One qubit and two modes with transverse and anisotropic coupling

With Pauli matrices X, Y, Z and untruncated oscillators a and b, in units of a's quantum,
H = 1.5Z + a†a + 2b†b + 0.5X(a + a†) + [(0.8X + 0.4iY)b† + h.c.].
Bound the ground energy E from below, by sums of squares and by constraints on the ground state's moments.

Bounds are rounded outwards (lower ones down, upper ones up). Gaps and percentages come from the printed numbers, unless stated otherwise.

H is real and commutes with Z(−1)^(a†a + b†b). A Ritz state with up to 8 quanta gives E ≤ −1.84516735, which is S ≈ 0.345 below the uncoupled level at −1.500. Dropping the squares A†A with A = 0.5X + a and 2A†A with A = 0.4X + 0.2iY + b leaves −0.65 + 1.82Z, so E ≥ −2.4700, a gap of 1.8 S.

Any other squares A†A may be dropped too, if what remains acts on the qubit alone. Letting A combine a, a†, b, b† and qubit operators of the same symmetry gives −1.8803, closing 94% of that gap. Further terms in A, the best pair first:
Zb and Zb†: −1.8502, 99% closed (in their place, the pair with Za would reach about −1.8655).
Za and Za†: −1.8463, 99.8% closed.

Pruned and rounded, such a certificate is H = R + Σ Qᵢⱼvᵢ†vⱼ, with Q positive semidefinite and given by its lower triangle:
v = (X, iY, a, a†, b, Zb, Zb†),
Q = [0.81; −0.75, 0.86; 0.32, −0.17, 0.94; 0.18, −0.17, 0, 0.06; 0, 0, 0, 0, 0.01; 0.05, 0.46, 0.09, 0.06, 0, 1.82; −0.35, 0.34, −0.06, −0.09, 0, 0, 0.17].
Expanding reproduces H's terms with oscillators, here up to adjoints:
Xa: 0.32 + 0.18 = 0.5
Xb: 0.46 + 0.34 = 0.8
iYb: −0.05 − 0.35 = −0.4
a†a: 0.94 + 0.06 = 1
b†b: 0.01 + 1.82 + 0.17 = 2
iYa: 0.17 − 0.17 = 0
Zab: −0.06 + 0.06 = 0
Zb†a: 0.09 − 0.09 = 0
What remains is R = −1.9, so E ≥ −1.9. This short version closes 91% of the first gap.

Allowing every A that is linear in the oscillators is the same as minimizing ⟨H⟩ over moments of degree 2 with all ⟨A†A⟩ ≥ 0, and gives −1.8463. An eigenstate also has ⟨[H, O]⟩ = 0, which that optimum violates. Of the most violated cases, these four gain most, with shares from unrounded bounds:
[H, Xa] = −0.5 − Xa + 3iYa − 0.8(Zab − Zb†a) has the mean 0.0078. Imposed alone, it closes 1.6% of what is left.
[H, Xb] = −0.8 + 0.4Z − 2Xb + 3iYb − 0.8(Zb² − Zb†b) has the mean 0.0094. Imposed alone, it closes 1.6% of what is left.
[H, iYa] = −0.5Z + 3Xa − iYa − Za² − Za†a − 1.6(Zab + Zb†a) has the mean 0.0088. Imposed alone, it closes 1.2% of what is left.
[H, iYb] = 0.4 − 0.8Z + 3Xb − 2iYb − Zab − Za†b − 1.6(Zb² + Zb†b) has the mean 0.0088. Imposed alone, it closes under 1% of what is left.
A ground state has ⟨O†[H, O]⟩ ≥ 0 as well, since O cannot lower its energy. The cases that limit the fourth moments are
O = a²: ⟨Xa†²a + 2a†²a²⟩ ≤ 0.
O = ab: ⟨0.8Xa†b†a + 0.4iYa†b†a + 0.5Xa†b†b + 3a†b†ab⟩ ≤ 0.
O = b²: ⟨1.6Xb†²b + 0.8iYb†²b + 4b†²b²⟩ ≤ 0.

In the table O runs over the products whose commutator fits the degree, and ⟨Oᵢ†[H, Oⱼ]⟩ is a positive matrix.
constraints | moments | lower bound | gap/S | time
degree 2: squares | 17 | −1.8463 | 0.0033 | 10 ms
and [H, O] | 17 | −1.84575 | 0.0017 | 10 ms
and O†[H, O] | 17 | −1.84575 | 0.0017 | 20 ms
degree 4: squares alone | 75 | −1.8463 | 0.0033 | 30 ms
and O†[H, O] for O = a², ab, b² | 75 | −1.8451711 | 1.1e-5 | 30 ms
and [H, O] | 75 | −1.8451691 | 5.1e-6 | 30 ms
and O†[H, O] | 75 | −1.84516736* | 2.9e-8 | 50 ms
*Proved, but the solver was too inaccurate to tell whether these constraints give more.
Squares of degree 4 alone gain nothing, as their quartic terms cannot cancel. The solver's residuals are bounded with the ground state's ‖aᵏψ‖ ≤ 0.5ᵏ and ‖bᵏψ‖ ≤ 0.6ᵏ, which follow from taking those powers for O. Maximizing ⟨H⟩ under the last row's constraints gives E ≤ −1.8451670 with no trial state.

With ⟨H⟩ held below the Ritz bound, the sixth row encloses these moments of the equal mixture of ground states:
moment | first row's optimum (uncertified) | proved
⟨Z⟩ | −0.865 | [−0.8669, −0.8668]
⟨Xa⟩ | −0.146 | [−0.1431, −0.1430]
⟨Xb⟩ | −0.240 | [−0.2377, −0.2376]
⟨iYb⟩ | 0.200 | [0.2006, 0.2007]
⟨a²⟩ | 0.073 | [0.0715, 0.0716]
⟨a†a⟩ | 0.025 | [0.0240, 0.0241]
⟨b†b⟩ | 0.059 | [0.0574, 0.0575]